Sums of squares for the compass ladder in a field

Each cell n ∈ ℤ has two spins ½, with Pauli matrices (Xₙ, Yₙ, Zₙ) and (X′ₙ, Y′ₙ, Z′ₙ), and

H = Σₙ [−XₙXₙ₊₁ − X′ₙX′ₙ₊₁ + ZₙZ′ₙ − 2 (Zₙ + Z′ₙ)].

Bound the ground-state energy per cell, e, by writing H as a constant plus squares.

Bounds are rounded outwards (lower ones down, upper ones up), but values after ≈ are rounded to the nearest. Gaps come from the printed numbers.

Term by term, e ≥ −7. Anticommuting terms do better: (−X₁X₂ − 2Z₁)² = 5 and (−X′₁X′₂ − 2Z′₁)² = 5, which leaves Z₁Z′₁, so e ≥ −√5 − √5 − 1 ≥ −5.473.

A square A†A has a nonnegative mean, and a Pauli string's lies in [−1, 1]. Write ≃ for equality once summed over translates.
A = 3 − 2Z₂ − 2X₁X₂ has A†A = 17 − 12Z₂ − 12X₁X₂ ≃ 17 − 12Z₁ − 12X₁X₂.
B = 2 − Z₂ − 2Z′₂ + iX′₁Y′₂ has B†B = 10 − 4Z₂ − 8Z′₂ + 4Z₂Z′₂ − 4X′₁X′₂ ≃ 10 − 4Z₁ − 8Z′₁ + 4Z₁Z′₁ − 4X′₁X′₂.
The summand of H is then ≃ (1/12) A†A + (1/4) B†B − 47/12, so e ≥ −47/12 ≈ −3.9167.

A better choice:
C = 12 − 11Z′₁ + 3Z₁Z′₁ − 2iY₁X₂ − 8X′₁X′₂ has C†C = 342 − 66Z₁ − 264Z′₁ + 72Z₁Z′₁ − 192X′₁X′₂ − 12X₁Z′₁X₂.
D = 11 − 7Z₁ − 2Z′₁ + 3Z₁Z′₁ − 9X₁X₂ − 4iY₁X₂ has D†D = 280 − 238Z₁ − 86Z′₁ + 94Z₁Z′₁ − 142X₁X₂ + 12X₁Z′₁X₂.
The summand of H is then ≃ 0.00521 C†C + 0.00696 D†D − 3.73062 + 0.00034 Z₁ − 0.026 Z′₁ − 0.02936 Z₁Z′₁ − 0.01168 X₁X₂ + 0.00032 X′₁X′₂ − 0.021 X₁Z′₁X₂, so e ≥ −3.81932, after subtracting the sizes of the leftover strings.

A better choice:
E = 6Z′₂ + 2Z₂Z′₂ − 12iX′₁Y′₂ + 9Y′₁Y′₂ has E†E = 265 − 216Z′₁ + 24Z₂ − 144X′₁X′₂ − 48X′₁Z₂X′₂ ≃ 265 + 24Z₁ − 216Z′₁ − 144X′₁X′₂ − 48X′₁Z₂X′₂.
F = 5 − 2Z₂ − 6Z′₂ + 2Z₂Z′₂ + 3iX′₁Y′₂ has F†F = 78 − 44Z₂ − 68Z′₂ + 44Z₂Z′₂ − 36X′₁X′₂ + 12X′₁Z₂X′₂ ≃ 78 − 44Z₁ − 68Z′₁ + 44Z₁Z′₁ − 36X′₁X′₂ + 12X′₁Z₂X′₂.
G = 9 − 4Z₁ − 4Z₂ − 7X₁X₂ − 2Y₁Y₂ has G†G = 166 − 72Z₁ − 72Z₂ − 126X₁X₂ − 36Y₁Y₂ + 4Z₁Z₂ ≃ 166 − 144Z₁ − 126X₁X₂ − 36Y₁Y₂ + 4Z₁Z₂.
J = 8 − 8Z₂ + 3Z₂Z′₂ + 2Y₁Y₂ − 2iX′₁Y′₂ − 5X₂X₃ has J†J = 170 − 128Z₂ − 48Z′₂ + 48Z₂Z′₂ + 32Y₁Y₂ − 80X₂X₃ − 12X′₁Z₂X′₂ ≃ 170 − 128Z₁ − 48Z′₁ + 48Z₁Z′₁ − 80X₁X₂ + 32Y₁Y₂ − 12X′₁Z₂X′₂.
The summand of H is then ≃ 0.00266 E†E + 0.0171 F†F + 0.00455 G†G + 0.00511 J†J − 3.6627 − 0.00216 Z₁ − 0.01736 Z′₁ + 0.00232 Z₁Z′₁ − 0.0179 X₁X₂ + 0.00028 Y₁Y₂ − 0.0182 Z₁Z₂ − 0.00136 X′₁X′₂ − 0.0162 X′₁Z₂X′₂, so e ≥ −3.73848, after subtracting the sizes of the leftover strings.

Matrix-product states of bond dimension χ give e ≤ −3.432 (χ = 2), −3.487 (χ = 4) and −3.494 (χ = 8 to 32). From its unrounded means, the best has ⟨E†E⟩ = 26.85, ⟨F†F⟩ = 3.9, ⟨G†G⟩ = 6.4 and ⟨J†J⟩ = 8.6. With their weights these contribute 0.071 + 0.067 + 0.029 + 0.044 = 0.211 to its excess of about 0.244 over −3.73848, and the leftover strings the rest. The best product state found has −3.333, which puts the correlation energy at about 0.161. Gaps to −3.494 below are fractions of that.

A semidefinite program finds the best squares built from all strings, of limited length, in a window of sites (ordered 1, 1′, 2, …), with leftover terms of H bounded by their size:

most factors | most sites spanned | window | strings | e ≥ | gap | time
1 | 1 | 4 | 13 | −4.281 | 489% | 0.02 s
1 | 1 | 12 | 37 | −4.122 | 390% | 0.02 s
2 | 2 | 4 | 40 | −3.783 | 180% | 0.02 s
2 | 2 | 10 | 112 | −3.585 | 57% | 0.09 s
2 | 3 | 6 | 100 | −3.610 | 72% | 0.07 s
3 | 3 | 4 | 112 | −3.783 | 180% | 0.05 s
3 | 3 | 6 | 208 | −3.610 | 72% | 0.2 s
2 | 3 | 10 | 184 | −3.537 | 27% | 0.3 s
3 | 3 | 8 | 304 | −3.555 | 38% | 2 s
3 | 4 | 6 | 397 | −3.610 | 72% | 0.7 s
4 | 4 | 6 | 640 | −3.610 | 72% | 3 s

So −3.537 ≤ e ≤ −3.494. The lower bound comes from the row (2, 3, 10), by a separate certificate that is not printed. The row (2, 3, 10) falls from −3.537 to −3.539 when the squares may not use Z′ₙ anywhere, −3.539 without Zₙ, −3.539 without the identity, −3.538 without X′ₙ, −3.538 without Xₙ, −3.538 without Y′ₙ, −3.538 without Yₙ and −3.538 without XₙXₙ₊₁. Other strings, which it uses no more than these, were not tested.

uncertified mean | best row's optimum | trial state
XₙXₙ₊₁ | 0.543 | 0.490
X′ₙX′ₙ₊₁ | 0.543 | 0.490
ZₙZ′ₙ | 0.499 | 0.562
Zₙ | 0.737 | 0.769
Z′ₙ | 0.737 | 0.769
YₙYₙ₊₁ | −0.265 | −0.275
ZₙZₙ₊₁ | 0.694 | 0.731
X′ₙZₙ₊₁X′ₙ₊₁ | 0.460 | 0.415